Is there a gap in a chain of 4 species with biased exchange?

Each site of an infinite chain has the states |0⟩, |1⟩, |2⟩, |3⟩, and H = Σhᵢ, where hᵢ acts on 2 consecutive sites as P₁ + P₂ + P₃ + P₄ + P₅ + P₆ + (1/4)P₇, with orthogonal projectors on
P₁: |01⟩ − 4|10⟩
P₂: |02⟩ − 2|20⟩
P₃: 2|03⟩ − 3|30⟩
P₄: |12⟩ − 3|21⟩
P₅: |13⟩ − 2|31⟩
P₆: 2|23⟩ − |32⟩
P₇: the span of |11⟩, |33⟩
Bound Δ, the infimum of the positive spectrum over all finite defects and domain walls between zero-energy states.

All bounds are rounded outwards (lower ones down, upper ones up). The percentage width comes from the printed bounds, as does the percentage after “at least”, which is rounded down.

The moves conserve the counts N(1), N(2) and N(3). Up to period 3, the repeating patterns on which no term acts are 0 and 2.

Upper bounds. H maps a finite defect in such patterns only to other shapes and positions of it, and any positive level among these is at least Δ (z is the Bloch phase per step, tried at ±1). A search of hundreds of defects for low levels gave these examples:
- …000 1 000… only hops, in steps of 1. On it 17H = 17 − 4z − 4z⁻¹. At z = 1 this is 9/17.
- …000 2 000… only hops, in steps of 1. On it 5H = 5 − 2z − 2z⁻¹. At z = 1 this is 1/5.
- …000 3 000… only hops, in steps of 1. On it 13H = 13 − 6z − 6z⁻¹. At z = 1 this is 1/13.

On 3 sites, h₁+h₂ splits the strings on which it acts into connected classes. Those with the lowest nonzero levels are:
003 030 300: [[4,−6,0], [−6,13,−6], [0,−6,9]]/13, eigenvalues 0, 7/13, 19/13
011 101 110: [[21,−16,0], [−16,68,−16], [0,−16,81]]/68, characteristic polynomial 4624x³ − 11560x² + 8125x − 1317, eigenvalues 0.231, 0.902, 1.37
013 031 103 130 301 310: [[286,−442,−260,0,0,0], [−442,1224,0,0,−510,0], [−260,0,1380,−510,0,0], [0,0,−510,986,0,−442], [0,−510,0,0,830,−260], [0,0,0,−442,−260,1924]]/1105, characteristic polynomial x(x − 2)(221x² − 442x + 168)², eigenvalues 0, 0.510 (×2), 1.49 (×2), 2
033 303 330: [[29,−24,0], [−24,52,−24], [0,−24,49]]/52, characteristic polynomial 2704x³ − 6760x² + 4325x − 557, eigenvalues 0.172, 0.770, 1.56
111 (and 1 more with this spectrum): 1/2
112 121 211: [[7,−6,0], [−6,20,−6], [0,−6,23]]/20, characteristic polynomial 400x³ − 1000x² + 689x − 107, eigenvalues 0.219, 0.863, 1.42
113 131 311 (and 2 more with this spectrum): [[9,−8,0], [−8,20,−8], [0,−8,21]]/20, characteristic polynomial 400x³ − 1000x² + 661x − 93, eigenvalues 0.192, 0.804, 1.50

A short certificate, checked exactly, is M = {h₁,h₂} + ΣᵢΣ_P aᵢ(P) g(P) Pᵢ ≥ 0, where h = Σg(P) P:
projector | g | a₁, a₂ | g − Σa
P₁ | 1 | 0.8, 0.15 | 0.05
P₂ | 1 | 0.5, 0.45 | 0.05
P₃ | 1 | 0.55, 0.4 | 0.05
P₄, P₅ | 1 | 0.4, 0.55 | 0.05
P₆ | 1 | 0.3, 0.65 | 0.05
P₇ | 1/4 | 0.08, 0.12 | 0.05
The anticommutators have total weight 1 at distance 1, as in H², and farther terms commute and have products ≥ 0. So the translates of M add up to at most H² − 0.05H, and Δ ≥ 0.05.

Lower bounds. Let εₘ be the least nonzero level of m consecutive terms with open ends. Terms more than 1 apart commute, so their products are ≥ 0, and ‖h‖ ≤ 1. Squaring the block and adding its translates, as Knabe did, then gives Δ ≥ (mεₘ − 1)/(m − 1), which no length below makes positive. More flexibly, a semidefinite program makes Σᵢⱼhᵢhⱼ/(m − |i − j|) − γΣhᵢ/m + Y⊗1 − 1⊗Y ≥ 0 on the block, where Y acts on the excited states of m − 1 terms, within each class of strings that they connect. Over all translates Y cancels and only distant products are missing, so H² ≥ γH and Δ ≥ γ.
m | largest matrix | εₘ ≥ | in the class of | unknowns in Y | γ | seconds
2 | 6 | 0.1717 | 033 | 8 | 0.0660 | 0.09
3 | 24 | 0.1372 | 0033 | 116 | 0.0710 | 0.3
4 | 60 | 0.1146 | 00233 | 1358 | 0.0724 | 2
5 | 180 | 0.1016 | 000233 | – | not run | 0.4

What mattered at m = 4. Each version of that inequality is limited by a worst block state (uncertified), whose products at distance 0, 1, … add up to about the best γ, in units of its energy. With Y = 0 it has 13, 35, 37, 15% of its energy on successive terms, whereas Y forces equal shares.
version | % of its energy in the leading parts of h | products by distance | γ
Y = 0 | P₃: 83, P₅: 17, the rest: <1 | 1.000, −1.015, 0.0001, ≈0 | none
no products beyond distance 1 | P₇: 52, P₃: 44, P₆: 4, the rest: <1 | 0.6095, −0.5405 | 0.0689
full | P₃: 52, P₇: 45, P₆: 3, the rest: <1 | 0.6661, −0.5949, 0.0011, 0.0003 | 0.0724

So 0.0724 ≤ Δ ≤ 1/13, a width of 5.9% of the upper bound. The level ε₅ exceeds Δ by at least 32%.